The C3–C4 spin correlation in [OCHCHCHO]⁻ from energy bounds alone

C₃H₃O₂⁻ is the planar all-trans zigzag O–CH–CH–CH–O, numbered 1 to 5 in that order. Its chain bonds lie in the yz plane at ±30° to +y, with the even atoms towards +z, and all its angles are 120°. Its bonds, and their symmetric copies, are O1–C2 = 1.25, C2–C3 = 1.42 and C–H = 1.09 Å. Ĥ is the Coulomb Hamiltonian of 6 π electrons (32 more are frozen) in 5 orbitals: π₁² π₂² π₃² of Hartree–Fock (RHF) in cc-pVDZ, and the 2 virtual π combinations closest to the STO-3G space. Its rounded integrals define a finite-basis problem, not the continuum one. Energies are in mEh, with totals counted from E(RHF) = −265.079 Eh. The Fock levels are π₁ −335 (23% each on O1 and O5), π₂ −296 (34% each on O1 and O5), π₃ −97 (54% on C3), π₄ 415 (35% each on C2 and C4) and π₅ 580 (32% on C3). Percentages are uncertified weights of orbitals on atoms and, below, of vectors in excitations i → a of the RHF determinant (only the largest are listed).

ψ is the lowest of 28 ¹A₁ states (in C₂v), and A is the C3–C4 spin correlation, the scalar product of the π spins on the two atoms, averaged over its C₂v images. Operators are projected on these states. Atomic orbitals are the valence STO-3G functions, projected on the active orbitals and Löwdin-orthogonalized. Enclose ⟨A⟩ in ψ from the concavity of the lowest energy of Ĥ + λA, using a sharp floor under the second level and these trial states, found anew at each λ in fixed orbitals: Ritz vectors in the Hartree–Fock determinant's Krylov spaces. Bounds are rounded outwards. Widths are taken from the printed bounds; other table entries, intermediate steps and diagnostics use unrounded values.

As exceptions, the worked example's bounds on ⟨A⟩, its δ, each λ* and ratios quoted in the text come from the printed numbers. The Ritz bound U is rounded up, and Temple's L down.

The RHF value is −0.13. A's spectrum lies between A₋ = −0.5 and A₊ = 0.125. With ψ as a trial state, the lowest ¹A₁ level of Ĥ + λ(A + 0.13) obeys E₀(λ) ≤ E₀(0) + λ(⟨A⟩ + 0.13). So ⟨A⟩ is enclosed by a Ritz bound U ≥ E₀(0) and Temple's L = E − σ²/(β − E) ≤ E₀(±λ), where E and σ are a trial state's mean energy and spread. β is the second level (at λ = 0, 50% π₃ → π₅) rounded down, and is proved by an untimed Cholesky factorization after lifting the lowest state. λ is in mEh.

Krylov 4 (4 functions) has U = −38.322. At λ = 100, L = −41.1833 − 16.579²/(349 + 41.1833) ≈ −41.888, so ⟨A⟩ ≥ −0.13 + (−41.888 + 38.322)/100 ≈ −0.166. At λ = −100, L = −36.9510 − 13.935²/(345 + 36.9510) ≈ −37.460, so ⟨A⟩ ≤ −0.13 + (−38.322 + 37.460)/100 ≈ −0.138.
λ | E | σ | β | L | ⟨A⟩
−500 | −44.702 | 15.9 | 328 | −45.380 | ≤ −0.115
−200 | −36.994 | 13.9 | 342 | −37.504 | ≤ −0.134
−100 | −36.951 | 13.9 | 345 | −37.460 | ≤ −0.138
−50 | −37.455 | 14.2 | 346 | −37.981 | ≤ −0.136
−20 | −37.931 | 14.5 | 347 | −38.475 | ≤ −0.122
0 | −38.322 | 14.7 | 348 | −38.881 | –
20 | −38.773 | 15.0 | 348 | −39.353 | ≥ −0.182
50 | −39.562 | 15.5 | 348 | −40.181 | ≥ −0.168
100 | −41.183 | 16.6 | 349 | −41.888 | ≥ −0.166
200 | −45.607 | 19.5 | 349 | −46.567 | ≥ −0.172
500 | −68.792 | 29.0 | 338 | −70.854 | ≥ −0.196

Summed over excited states, the uncertified curvature −E₀″(0) is χ = 2×0.105²/387 (50% π₃ → π₅) + 2×0.113²/636 (42% π₃² → π₄²) + 2×0.0828²/946 (20% π₁ → π₅) + 2×0.101²/1024 (25% π₃² → π₅²) + … ≈ 0.000153. If the uncertainty δ = U − L(0) = 0.559 and χ stayed constant, ±λ would give a width of 2δ/λ + χλ, which is least, 0.026, at λ* = √(1.118/0.000153) ≈ 85. Of the actual 0.028, rounding aside, about 56% comes from curvature, 29% from the errors of L and the rest from the error of U. Upper bounds E cannot replace L: doing so at λ = ±2 would claim [−0.15119, −0.15089], and miss the true −0.15151.

For each trial space, trying round λ in a range set by λ*, the excitation gap and A's spread, and with the width in units of 0.0220, the distance from RHF's −0.1295 to the uncertified true −0.1515:
trial | dimension | ms each | δ | λ* | best λ tried | lower | upper | width
RHF | 1 | <0.1 | 110 | 1200 | 500, −1000 | −0.49 | 0.06 | 25
Krylov 2 | 2 | 0.3 | 6.9 | 300 | ±200 | −0.21 | −0.10 | 5.0
Krylov 4 | 4 | 0.5 | 0.56 | 85 | ±100 | −0.166 | −0.138 | 1.3
Krylov 6 | 6 | 0.7 | 0.0099 | 11 | ±10 | −0.1533 | −0.1497 | 0.16
Krylov 8 | 8 | 0.8 | 0.00023 | 1.7 | ±2 | −0.15178 | −0.15124 | 0.025

From Krylov 4 to Krylov 8, δ shrinks 2400-fold and the width 52-fold. The RHF value, −0.1295298, is first excluded by Krylov 4, and Krylov 8 proves that correlation in this space lowers ⟨A⟩ by 0.02171 to 0.02226. ⟨A⟩ is negative, as Krylov 2 is the first to prove.

Varying O1–C2, with new orbitals but λ kept near its best value above, Krylov 8 gives:
O1–C2 | RHF value | β − U | δ | λ | lower | upper
1.10 Å | −0.11 | 452 | 8.3×10⁻⁵ | ±1 | −0.12272 | −0.12242
1.25 Å | −0.13 | 387 | 0.00023 | ±2 | −0.15178 | −0.15124
1.40 Å | −0.146 | 324 | 0.0012 | ±5 | −0.1803 | −0.1789
1.50 Å | −0.156 | 292 | 0.0034 | ±5 | −0.1974 | −0.1951

So ⟨A⟩ falls at each step from 1.10 Å to 1.50 Å.